The best shape of cluster for the t–J model on the strained honeycomb lattice at n = 3/4

Spin-½ electrons move on an infinite two-dimensional lattice with sites A and B in each cell, and the operators c are projected so that no site is doubly occupied. Each cell's bonds, with the far end's cell offset in brackets, are of two types:
  α (zigzag chains): B–A(1,0), B–A(0,1), with t = 1, J = 0.4
  β (between chains): A–B, with t = 1.5, J = 0.9
Each site has three bonds.

  H = Σ_bonds [−t T_ij + J(S_i·S_j − (1/4) n_i n_j)],

with T_ij = Σ_σ (c†_iσ c_jσ + h.c.), n_i = n_i↑ + n_i↓ and S_i the spin at i. There are n = 3/4 electrons per site, or 3/2 per cell, and e is the ground-state energy per site.

Which of these clusters of seven sites gives the highest lower bound on e? Sites are named by position, so B10 is site B of cell (1,0).
  (a) A02 B02 B11 A12 B20 A21 A30
  (b) B01 A02 B02 B10 A11 A12 A20
  (c) B00 A01 B01 A02 B10 A11 A20
  (d) A02 B02 B10 A11 B11 A12 A20
  (e) A00 B00 A01 B01 A02 B10 A11
  (f) A01 B01 B10 A11 B11 A12 A21
  (g) A01 B01 A02 B02 B10 A11 B11
  (h) B00 A01 B01 A02 A10 B10 A11
  (i) A00 B00 A01 B01 A10 B10 A11

Bounds are rounded outwards (lower ones down, upper ones up). Gaps come from the printed numbers.

Averaging a ground state over the lattice's symmetries keeps its energy and gives equivalent terms equal means. All sites are equivalent. So if a cluster operator h has the same total coefficient, for each type of term, as one cell of H − μ Σ n_i, then 2e − 1.5μ = ⟨h⟩, which is at least the lowest level λ of h over all sectors of particle number and Sᶻ. Each bound has its own best μ, and a cluster's means refer to a mixture of the lowest states of h with the right density. A cell has two α bonds and one β bond, so with the sites numbered as listed, equal weights are:
cluster | bonds | shape | weight of a bond (α, β) | of a site
(a) | α 24 34 36 56 57, β 12 | path | 2/5, 1 | 2/7
(b) | α 12 15 36 45 47, β 23 | path | 2/5, 1 | 2/7
(c) | α 12 34 36 56 57, β 23 | tree | 2/5, 1 | 2/7
(d) | α 26 34 37 56, β 12 45 | path | 1/2, 1/2 | 2/7
(e) | α 23 45 47 67, β 12 34 | tree | 1/2, 1/2 | 2/7
(f) | α 24 34 56 57, β 12 45 | tree | 1/2, 1/2 | 2/7
(g) | α 23 26 56, β 12 34 67 | tree | 2/3, 1/3 | 2/7
(h) | α 12 15 34 37 67, β 23 56 | 6-ring, one dangling site | 2/5, 1/2 | 2/7
(i) | α 23 25 47 67, β 12 34 56 | 6-ring, one dangling site | 1/2, 1/3 | 2/7

Upper bounds come from trial states. Uncorrelated sites, filled at random, have energy −153/1280. A Fermi sea with one fixed spin direction on each site in a tripled cell (a net spin of 0.21 per site, densities that differ by up to 0.40 on equivalent sites) gives e ≤ −0.6822. Separate strips holding 11/12 of the bonds, in matrix-product states of bond dimension 120, give e ≤ −0.8891. A gap is the distance from a lower bound to −0.8891, relative to the energy −153/1280 + 0.8891 ≈ 0.7696 gained over the uncorrelated sites.

Each bound is at its best μ. N lists the particle numbers in one optimal mixture, with uncertified probabilities.
cluster | equal weights | optimized weights | gap | N | seconds
(a) | −1.2407 | −1.1769 | 37% | 5 (0.75), 6 (0.25) | 0.6
(b) | −1.2366 | −1.1540 | 34% | 5 (0.749), 6 (0.250), others (0.001) | 0.6
(c) | −1.2102 | −1.0907 | 26% | 4 (0.024), 5 (0.701), 6 (0.275) | 0.9
(d) | −1.1714 | −1.1407 | 33% | 5 (0.75), 6 (0.25) | 0.5
(e) | −1.1436 | −1.0797 | 25% | 5 (0.75), 6 (0.25) | 0.7
(f) | −1.1191 | −1.0531 | 21% | 5 (0.75), 6 (0.25) | 0.6
(g) | −1.1349 | −1.0637 | 23% | 5 (0.75), 6 (0.25) | 0.7
(h) | −1.0979 | −1.0690 | 23% | 5 (0.75), 6 (0.25) | 0.6
(i) | −1.0804 | −1.0511 | 21% | 5 (0.75), 6 (0.25) | 0.4

Cluster (i) is best either way. Reweighting helps (c) most, by 0.1195.

The weights of (a), at μ = 1.6, round to
  h = −0.7 T_24 − 0.66 T_34 − 0.45 T_36 − 0.18 T_56 − 0.01 T_57 − 1.5 T_12 + 0.5 S_2·S_4 + 0.32 S_3·S_4 − 0.03 S_3·S_6 + 0.01 S_5·S_6 + 0.9 S_1·S_2 − 0.33 n_2 n_4 + 0.14 n_3 n_4 − 0.01 n_3 n_6 + 0.01 n_5 n_6 − 0.01 n_5 n_7 − 0.225 n_1 n_2 − 0.64 n_1 − 0.63 n_2 − 0.78 n_3 − 0.54 n_4 − 0.14 n_5 − 0.46 n_6 − 0.01 n_7.
With 0, 1, 2, … electrons the lowest levels are about 0.00, −2.31, −3.86, −4.54, −4.735, −4.752, −4.759, −4.59. The proved minimum gives e ≥ [−4.7594 + 1.6 × 1.5]/2 = −1.1797. A separate certificate, not shown, has less rounded coefficients, and its own minimum over all particle numbers gives −1.1769.

The weights of (f), at μ = 1.34, round to
  h = −0.59 T_24 − 0.43 T_34 − 0.98(T_56 + T_57)/2 − 0.27 T_12 − 1.23 T_45 + 0.21 S_2·S_4 + 0.12 S_3·S_4 + 0.47(S_5·S_6 + S_5·S_7)/2 + 0.09 S_1·S_2 + 0.81 S_4·S_5 − 0.02 n_2 n_4 + 0.04 n_3 n_4 − 0.22(n_5 n_6 + n_5 n_7)/2 − 0.175 n_1 n_2 − 0.05 n_4 n_5 + 0.04 n_1 − 0.26 n_2 − 0.2 n_3 − 1.1 n_4 − 0.87 n_5 − 0.29(n_6 + n_7)/2.
The levels are about 0.00, −2.45, −3.49, −3.83, −4.05, −4.115, −4.119, −3.86. The proved minimum gives e ≥ [−4.1193 + 1.34 × 1.5]/2 ≥ −1.0547. A separate certificate with less rounded coefficients gives −1.0531.

For (i), at μ = 1.22, h is the sum over rows of the coefficient times the average of the operators.
operators | equal share | mean at equal shares (uncertified) | optimized coefficient, rounded
T_ij on α bonds, total −2:
  T_23, T_25 | 1/2 | 0.46 | −1.39
  T_47, T_67 | 1/2 | 0.50 | −0.61
T_ij on β bonds, total −1.5:
  T_12 | 1/3 | 0.35 | −0.37
  T_34, T_56 | 2/3 | 0.46 | −1.13
S_i·S_j on α bonds, total 0.8:
  S_2·S_3, S_2·S_5 | 1/2 | −0.07 | 0.59
  S_4·S_7, S_6·S_7 | 1/2 | −0.20 | 0.21
n_i n_j on α bonds, total −0.2:
  n_2 n_3, n_2 n_5 | 1/2 | 0.47 | −0.05
  n_4 n_7, n_6 n_7 | 1/2 | 0.46 | −0.15
S_i·S_j on β bonds, total 0.9:
  S_1·S_2 | 1/3 | −0.39 | 0.23
  S_3·S_4, S_5·S_6 | 2/3 | −0.21 | 0.67
n_i n_j on β bonds, total −0.225:
  n_1 n_2 | 1/3 | 0.60 | 0.115
  n_3 n_4, n_5 n_6 | 2/3 | 0.49 | −0.34
n_i, total −2.44:
  n_1 | 1/7 | 0.89 | −0.19
  n_2 | 1/7 | 0.71 | −0.96
  n_3, n_5 | 2/7 | 0.74 | −0.82
  n_4, n_6 | 2/7 | 0.73 | −0.33
  n_7 | 1/7 | 0.71 | −0.14
The levels are about 0.00, −1.83, −2.89, −3.46, −3.83, −3.933, −3.932, −3.63. The proved minimum gives e ≥ [−3.9326 + 1.22 × 1.5]/2 = −1.0513. A separate certificate with less rounded coefficients gives −1.0511. Equal weights let ⟨n_1⟩ exceed ⟨n_7⟩ by 0.18, and the optimum brings both to about 0.75.

The gap 0.1620 of (i) splits among the terms of H by the difference of their uncertified means:
term | coefficient per site | mean in the bound | in the best trial state | part of the gap
T_ij on α bonds | −1 | 0.4273 | 0.2913 | 0.1360
T_ij on β bonds | −0.75 | 0.4483 | 0.4313 | 0.0128
S_i·S_j on α bonds | 0.4 | −0.1492 | −0.0631 | 0.0344
n_i n_j on α bonds | −0.1 | 0.5188 | 0.5383 | −0.0020
S_i·S_j on β bonds | 0.45 | −0.2620 | −0.3039 | −0.0189
n_i n_j on β bonds | −0.1125 | 0.5162 | 0.5208 | −0.0005
These approximate parts add up to 0.1618.

Two shapes can share H, each adding its own λ. Pairing (i) with (a), (b), (c), (d), (e), (f), (g) or (h) gains nothing at this precision.

Result: −1.0511 ≤ e ≤ −0.8891, a gap of 21%. The lower bound comes from the separate certificate for cluster (i). The best mean-field energy found, −0.6822, is too high by 0.2069 to 0.3689.

With J set to zero, the optimized bounds become (a) −0.8290, (b) −0.8203, (c) −0.8026, (d) −0.8113, (e) −0.7949, (f) −0.7840, (g) −0.7850, (h) −0.7904 and (i) −0.7854, so now (f) is best.